14 strictly correlated electrons in a three-dimensional harmonic dot

In continuous three-dimensional space, 14 electrons have the angle-averaged density ρ of oscillator orbitals of unit length. By radial nodes and angular momentum, the occupations are 1 in (0, 0), 3 in (0, 1), 1 in (1, 0), 5 in (0, 2), 3 in (1, 1) and 1 in (0, 3). Pairs at distance d repel with w = 1/d. V is the least mean repulsion of any plan, a joint distribution of the 14 positions with density ρ.

Bounds on V are rounded outwards (lower ones down, upper ones up), and percentages come from the printed numbers unless stated otherwise. Each ⟨1/r⟩_k is rounded up.

A simple plan puts electron k in the k-th concentric shell of unit charge, in a random direction. By Newton's theorem it sees the inner ones as central charges, so V ≤ Σ(k − 1)⟨1/r⟩_k ≤ 1·1.13 + 2·0.920 + 3·0.800 + 4·0.715 + 5·0.650 + 6·0.599 + 7·0.556 + 8·0.520 + 9·0.487 + 10·0.456 + 11·0.425 + 12·0.392 + 13·0.340 ≤ 45.9.

Upper bounds. The mean number N(r) within r is 1, 2, … at r = 0.781, 1.00, 1.17, 1.33, 1.47, 1.61, 1.74, 1.86, 1.99, 2.12, 2.27, 2.45, 2.69. Cut ρ into 2800 thin shells of equal weight, deal them into 200 equally likely configurations, optimize each one's angles and rotate it at random. Placing electrons at N(r) = t, 1 + t, 2 + t, … for 0 < t < 1 gives V ≤ 39.457, the zigzag t, 2 − t, 2 + t, 4 − t, 4 + t, … gives 39.410, and annealing the deal gives 39.393 (11 s).

Lower bounds. Suppose w ≥ g = u(r) + u(r′) + Σ_{l≤L} K_l(r, r′) P_l(cos θ) at all radii and mutual angles θ, where each kernel K_l is positive semidefinite. Summed over all pairs and self-pairs, its term is a sum of squared multipole moments, which average at least those of ρ (zero for l > 0). So V ≥ 13∫ρu + ½∬ρρK₀ − ½Σ∫ρK_l(r, r). A semidefinite program finds g in 20 radial splines, and interval arithmetic checks it everywhere, lowering it slightly where needed. Gaps to the best plan are relative to its repulsion:
L | unknowns | V ≥ | gap | time | g at r = r′ = 1.7
0 | 210 | 28.216 | 28% | 7 s | 0.294
1 | 420 | 36.884 | 6.4% | 11 s | 0.415 + 0.182 cos θ
2 | 630 | 38.611 | 2.0% | 9 s | 0.453 + 0.242 cos θ + 0.083 P₂
3 | 840 | 39.274 | 0.30% | 11 s | 0.479 + 0.287 cos θ + 0.136 P₂ + 0.048 P₃
4 | 1050 | 39.350 | 0.11% | 15 s | 0.488 + 0.306 cos θ + 0.163 P₂ + 0.068 P₃ + 0.017 P₄
6 | 1470 | 39.351 | 0.11% | 22 s | 0.488 + 0.306 cos θ + 0.162 P₂ + 0.067 P₃ + 0.017 P₄
Terms of g under 0.0005 in size are left out.

So 39.351 ≤ V ≤ 39.393. What follows is uncertified. In the best plan, multipole fluctuations account for 9% of the unrounded gap (l = 0), 5% (l = 1), 6% (l = 2), 5% (l = 3) and 13% (l = 4). The rest is any other l, w − g on the plan's pairs, and discretization.

The bound's derivative approximates the Kantorovich potential v = δV/δρ; a trap −v would balance the repulsion. The last three columns are averages over the best plan, for an electron at r and for the count within r:
r | N(r) | ρ | v − v(3.1) | r² × outward force | distance to nearest neighbour | count's variance
0.46 | 0.20 | 0.51 | 4.08 | 0.20 | 1.3 | 0.2
0.66 | 0.61 | 0.51 | 3.87 | 0.55 | 1.3 | 0.2
1 | 2.00 | 0.42 | 3.38 | 1.70 | 1.4 | 0.4
1.2 | 3.16 | 0.35 | 3.03 | 2.63 | 1.5 | 2.1
1.5 | 5.21 | 0.26 | 2.47 | 4.22 | 1.5 | 1.2
1.6 | 5.95 | 0.23 | 2.28 | 4.80 | 1.5 | 0.4
1.8 | 7.50 | 0.19 | 1.91 | 5.97 | 1.5 | 1.5
2 | 9.06 | 0.15 | 1.55 | 6.98 | 1.7 | 2.5
2.2 | 10.53 | 0.11 | 1.22 | 7.84 | 1.8 | 1.0
2.4 | 11.76 | 0.075 | 0.903 | 8.57 | 1.9 | 0.5
2.8 | 13.30 | 0.024 | 0.353 | 9.73 | 2.2 | 0.9
3.1 | 13.77 | 0.0077 | 0 | 10.38 | 2.4 | 0.3

How closely the rounded series for g follow w at r = r′ = 1.7:
θ | w | L = 1 | L = 2 | L = 4 | L = 6
15° | 2.253 | 0.591 | 0.761 | 0.997 | 0.995
30° | 1.136 | 0.573 | 0.714 | 0.877 | 0.876
45° | 0.769 | 0.544 | 0.645 | 0.726 | 0.726
60° | 0.588 | 0.506 | 0.564 | 0.586 | 0.587
75° | 0.483 | 0.462 | 0.482 | 0.481 | 0.482
90° | 0.416 | 0.415 | 0.412 | 0.413 | 0.413
105° | 0.371 | 0.368 | 0.357 | 0.370 | 0.370
120° | 0.340 | 0.324 | 0.322 | 0.339 | 0.339
150° | 0.304 | 0.257 | 0.295 | 0.303 | 0.303
180° | 0.294 | 0.233 | 0.294 | 0.294 | 0.294

Each program's dual is a relaxed pair distribution. In any plan 14 + 2⟨Σ_{i<j} P_l(cos θ)⟩ is a mean square, but these distributions need to keep it nonnegative only for l ≤ L:
l | L = 1 | L = 2 | L = 4 | L = 6 | plan
1 | 0.3 | 0.02 | 0.02 | 0.02 | 0.03
2 | −73 | 1.4 | 0.8 | 0.9 | 1.3
3 | 33 | −65 | 2.7 | 2.9 | 1.3
4 | 73 | 80 | 1.5 | 1.4 | 1.2
5 | −8 | 4 | 6 | 8 | 4
6 | −29 | 52 | 54 | 55 | 50